Closed-form bounds for perylene in the Hubbard model

The molecule is C₂₀H₁₂, with the SMILES c1cc2cccc3c4cccc5cccc(c(c1)c23)c54. Its 20 carbons, numbered in that order, have one π orbital each, and the 24 bonds are 1–2–…–18, 1–18, 3–19, 7–19, 8–20, 12–20, 16–20 and 17–19. The Hamiltonian is H = −t Σ hᵢⱼ + U Σ nᵢ↑nᵢ↓, where hᵢⱼ = Σσ (c†ᵢσ cⱼσ + h.c.) hops along a bond. Here t = 1 and U = 2, so energies are in units of t.

We bracket E₀, the lowest energy of this finite lattice model with 20 π electrons, from the bond graph and its spectrum. Working figures are rounded, while bounds come from interval arithmetic.

Bounds are rounded outwards (lower ones down, upper ones up), and working figures to the nearest. Gaps and percentages come from the printed bounds.

The graph is bipartite, with the 10 atoms 1, 3, 5, 7, 9, 11, 13, 15, 17 and 20 on one sublattice and 10 on the other, so by Lieb's theorem the ground state has spin 0. Its adjacency matrix A has no zero eigenvalues, and the eigenvalues are ±x, where y = x² solves y¹⁰ − 24y⁹ + 240y⁸ − … + 81 = 0. So x = 2.5884, 2.1819, 1.8794, 1.5936, 1.5321, 1 (four times) and 0.3473. Dropping the repulsion gives E₀ ≥ −2Σx ≥ −28.246.

At half filling the repulsion equals Σ(nᵢ − 1)². Give each atom all of its repulsion and half of each hop. Its d neighbours act as one orbital with hopping √d/2, so that star's lowest energy is 0.5 − √(0.25 + d). With 12 of degree 2 and eight of degree 3, E₀ ≥ −12×1.0000 − 8×1.3028 = −22.4224.

Langer and Mattis's bound splits H − 10 by spin, into two copies of Tσ + 0.5Σsᵢ(nᵢσ − ½), where Tσ is one spin's hopping and sᵢ = 2nᵢ,−σ − 1 = ±1 is conserved. With s the diagonal matrix of those signs, each is at least −½tr√(A² + 0.25 − 0.5(As + sA)). Changing sign on one sublattice reverses only the last term, so by concavity it can be dropped:
E₀ ≥ 10 − tr√(A² + 0.25) ≈ 10 − 2(2.6363 + 2.2385 + 1.9448 + 1.6702 + 1.6116 + 4×1.1180 + 0.6088) = −20.3644, and the certified bound is E₀ ≥ −20.365.

From above, the free determinant has double occupancy 1/4 on each atom, so E₀ ≤ 10 − 2Σx ≤ −18.245.

The free determinant Φ can also be mixed with Σ(nᵢ↑ − ½)(nᵢ↓ − ½)Φ. Φ's bond orders pᵢⱼ = (sign A)ᵢⱼ are 0.707 (1–2), 0.629 (1–18), 0.552 (2–3), 0.526 (3–19), 0.644 (6–7), 0.414 (7–8) and 0.529 (7–19) up to symmetry. Before rounding, they have Σp⁴ = 3.2883 over all pairs and Σp³ = 5.1740 over bonds. By Wick's theorem the new state has norm² v = (20 + 2×3.2883)/16 = 1.6610, and lies (28.2454 + 2×5.1740)/(4v) = 5.8088 above Φ. This two-state mixture has about −18.2454 + 2.9044 − √(2.9044² + 4v), and gives E₀ ≤ −19.224.

With the two-state mixture, −20.365 ≤ E₀ ≤ −19.224, a gap of 5.9% of that state's binding energy from separate atoms. Redoing the closed-form constructions at other U gives:

U | E₀ ≥ | ≤ free determinant | ≤ two-state mixture | gap to the best of these
0.25 | −27.033 | −26.995 | −27.013 | 0.074%
0.5 | −25.893 | −25.745 | −25.815 | 0.30%
1 | −23.819 | −23.245 | −23.518 | 1.3%
3 | −17.639 | −13.245 | −15.176 | 16%
4 | −15.461 | −8.245 | −11.258 | 37%